Casimir bounds for spins 2 on a polyhedron of 8 triangles and 2 quadrilaterals

All 8 sites have spin s = 2. H = Σ J Sᵢ·Sⱼ over 16 bonds:
J = 1 on 1–2, 1–5, 1–6, 2–3, 2–5, 2–8, 3–4, 3–5, 3–8, 4–5, 4–7, 5–6, 5–7, 6–7, 6–8, 7–8
Bound E₀, the lowest of its 390,625 energies, by splitting H into solvable pieces.

Bounds are rounded outwards (lower ones down, upper ones up). Gaps, the slack and its shares come from the printed numbers.

If H is a sum of pieces, E₀ is at least the sum of their lowest eigenvalues. S(A) sums the spins on the sites A, so S(A)² = Σ s(s+1) + 2Σ Sᵢ·Sⱼ. Two such spins of sizes a and b, coupled to c (written a ⊗ b → c), have S(A)·S(B) = [c(c+1) − a(a+1) − b(b+1)]/2. Images are under the 4 symmetries generated by (1 4)(2 3)(6 7) and (2 6)(3 7).

Minimizing each bond, E₀ ≥ −16×2×(2 + 1) = −96. That would need S₅·S(1,2,3,4,6,7) = −6×6 = −36, below its minimum −26.

A star is a site with some of its neighbours. A linear program shares the couplings among stars:
  0.5 S₅·S(1,2,3,4,6,7) ≥ −0.5×2×(12 + 1) = −13
  0.5 S₂·S(1,3,5,8) ≥ −0.5×2×(8 + 1) = −9; likewise S₃·S(2,4,5,8), S₆·S(1,5,7,8) and S₇·S(4,5,6,8)
  0.5 S₈·S(2,3,6,7) ≥ −0.5×2×(8 + 1) = −9
  0.5 S₁·S(2,5,6) ≥ −0.5×2×(6 + 1) = −7; likewise S₄·S(3,5,7)
Pairs in several pieces get their full J: 2×0.5 = 1 on 1–2, 1–5, 2–3, 2–5, 2–8 (and pairs equivalent by symmetry). So E₀ ≥ −13 − 4×9 − 9 − 2×7 = −72. No weights do better: ⟨Sᵢ·Sⱼ⟩ = −4.5 on 1–2, 1–6, 2–8, 3–4, 3–8, 4–7, 6–8, 7–8; −5 on 1–5, 2–3, 4–5, 6–7; −4 on 2–5, 3–5, 5–6, 5–7 obeys all such inequalities at this energy. But it makes S(2,3,8)² = 18 + 2×(−5 − 2×4.5) = −10, below its minimum 0.

Adding triangles:
  0.5 S₅·S(2,3,6,7) ≥ −0.5×2×(8 + 1) = −9
  0.5 S₁·S(2,6) ≥ −0.5×2×(4 + 1) = −5; likewise S₄·S(3,7)
  0.25 S(1,2,5)² ≥ 0; likewise S(1,5,6)², S(3,4,5)² and S(4,5,7)²
  0.5 S(2,3,8)² ≥ 0; likewise S(6,7,8)²
Pairs in several pieces get their full J: 2×0.5 = 1 on 1–2, 1–5, 2–5 (and pairs equivalent by symmetry). Subtract the squares' s(s+1) terms, 6×6 = 36. So E₀ ≥ −9 − 2×5 − 36 = −55. Bicliques such as S(5,8)·S(2,3,6,7) gain nothing.

S(A)², S(B)² and S(A)·S(B) commute, so mixed pieces are solvable too, bonded or not:
  S₅·S(1,2,3,4,6,7) + 0.23 S(1,2,3,4,6,7)² is least at 2 ⊗ 4 → 2: (−10) + 0.23×20 = −5.4
  −0.23 S₁·S(3,4,7,8) + 0.185 S(3,4,7,8)² is least at 2 ⊗ 1 → 3: −0.23×2 + 0.185×2 = −0.09 [2 images]
  0.58 S₈·S(2,3,6,7) + 0.1 S(2,3,6,7)² is least at 2 ⊗ 5 → 3: 0.58×(−12) + 0.1×30 = −3.96
  −0.33 S₂·S(4,6,7) + 0.085 S(4,6,7)² is least at 2 ⊗ 3 → 5: −0.33×6 + 0.085×12 = −0.96 [4 images]
  −0.07 S₁·S(3,8) + 0.025 S(3,8)² is least at 2 ⊗ 2 → 4: −0.07×4 + 0.025×6 = −0.13 [4 images]
  −0.37 S₂·S₆ ≥ −0.37×2×2 = −1.48; likewise S₃·S₇
Pairs in several pieces get their full J: 0.46 + 0.37 + 0.17 = 1 on 1–2; 0.46 + 0.17 − 0.07 − 0.23 − 0.33 = 0 on 1–3; 0.46 − 2×0.23 = 0 on 1–4; 0.37 − 2×0.07 − 0.23 = 0 on 1–8; 0.46 + 0.2 + 2×0.17 = 1 on 2–3; 0.46 + 0.37 + 0.2 − 2×0.33 − 0.37 = 0 on 2–6; 0.46 + 0.2 − 2×0.33 = 0 on 2–7; 0.58 + 0.37 + 0.05 = 1 on 2–8 (and pairs equivalent by symmetry). Subtract the squares' s(s+1) terms, 4.48×6 = 26.88. So E₀ ≥ −5.4 − 2×0.09 − 3.96 − 4×0.96 − 4×0.13 − 2×1.48 − 26.88 = −43.74.

Any state's mean energy bounds E₀ from above. A collinear state with 2, 3, 6, 7 down frustrates 1–5, 2–3, 4–5, 6–7 and gives −12×4 + 4×4 = −32. In a coupled state Sᵢ acts as gᵢS(A) (projection theorem), with g = 1 at first. Joining A to B adds the energy K times the product S(A)·S(B), where K = Σ J gᵢgⱼ over the bonds between them:
  Align S(2,6) to 4: g = 1/2.
  Align S(3,7) to 4: g = 1/2.
  Align S(5,8) to 4: g = 1/2.
  S(3,7) with S₄, 4 ⊗ 2 → 2: product (6 − 20 − 6)/2 = −10, K = 2×1×(1/2) = 1, energy −10; g scales by (20 − 10)/6 = 5/3 and −2/3.
  S(3,4,7) with S(5,8), 2 ⊗ 4 → 2: product (6 − 6 − 20)/2 = −10, K = 4×1×(1/2)×(5/6) + 1×(−2/3)×(1/2) = 4/3, energy −40/3; g scales by (6 − 10)/6 = −2/3 and 5/3.
  S₁ with S(3,4,5,7,8), 2 ⊗ 2 → 4: product (20 − 6 − 6)/2 = 4, K = 1×(5/6) = 5/6, energy 10/3; g scales by 1/2 and 1/2.
  S(1,3,4,5,7,8) with S(2,6), 4 ⊗ 4 → 0: product (0 − 20 − 20)/2 = −20, K = 2×1×(1/2)×(1/2) + 2×1×(−5/18)×(1/2) + 4×1×(5/12)×(1/2) = 19/18, energy −190/9.
So E₀ ≤ −10 − 40/3 + 10/3 − 190/9 = −370/9, with S = 0.

method | certified E₀ | relative gap to −42.149
16 bonds | ≥ −96.000 | 128%
+ 120 stars | ≥ −72.000 | 71%
+ 8 triangles | ≥ −55.000 | 30%
+ 21 bicliques | ≥ −55.000 | 30%
14 pieces as above | ≥ −43.740 | 3.8%
best mixed pieces found (0.1 s) | ≥ −43.448 | 3.1%
SDP, ⟨O†O⟩ ≥ 0 for O linear in the spins (11 moments, <0.1 s) | ≥ −51.665 | 23%
SDP, O quadratic (135 moments, 0.1 s) | ≥ −42.538 | 0.92%
collinear | ≤ −32.000 | 24%
coupled | ≤ −41.111 | 2.5%
matrix-product state (80 multiplets kept, S = 0, 0.9 s) | ≤ −42.149 | 0

Uncertified ⟨Sᵢ·Sⱼ⟩, averaged over images, in the matrix-product state (coupled state in brackets): −4.70 (−5.00) on 1–2, 1.60 (3.33) on 1–5, 0.01 (2.78) on 2–3, −3.29 (−4.17) on 2–5, −3.35 (−4.17) on 2–8. The last split's slack, −42.149 + 43.74 = 1.591, divides among its pieces by how far their means in that state (from unrounded correlations) exceed their minima:
piece | mean | minimum | share with images
−0.33 S₂·S(4,6,7) + 0.085 S(4,6,7)² | −0.831 | −0.96 | 32%
−0.23 S₁·S(3,4,7,8) + 0.185 S(3,4,7,8)² | 0.164 | −0.09 | 32%
0.58 S₈·S(2,3,6,7) + 0.1 S(2,3,6,7)² | −3.69 | −3.96 | 17%
−0.07 S₁·S(3,8) + 0.025 S(3,8)² | −0.068 | −0.13 | 16%
−0.37 S₂·S₆ | −1.464 | −1.48 | 2%
S₅·S(1,2,3,4,6,7) + 0.23 S(1,2,3,4,6,7)² | −5.385 | −5.4 | 1%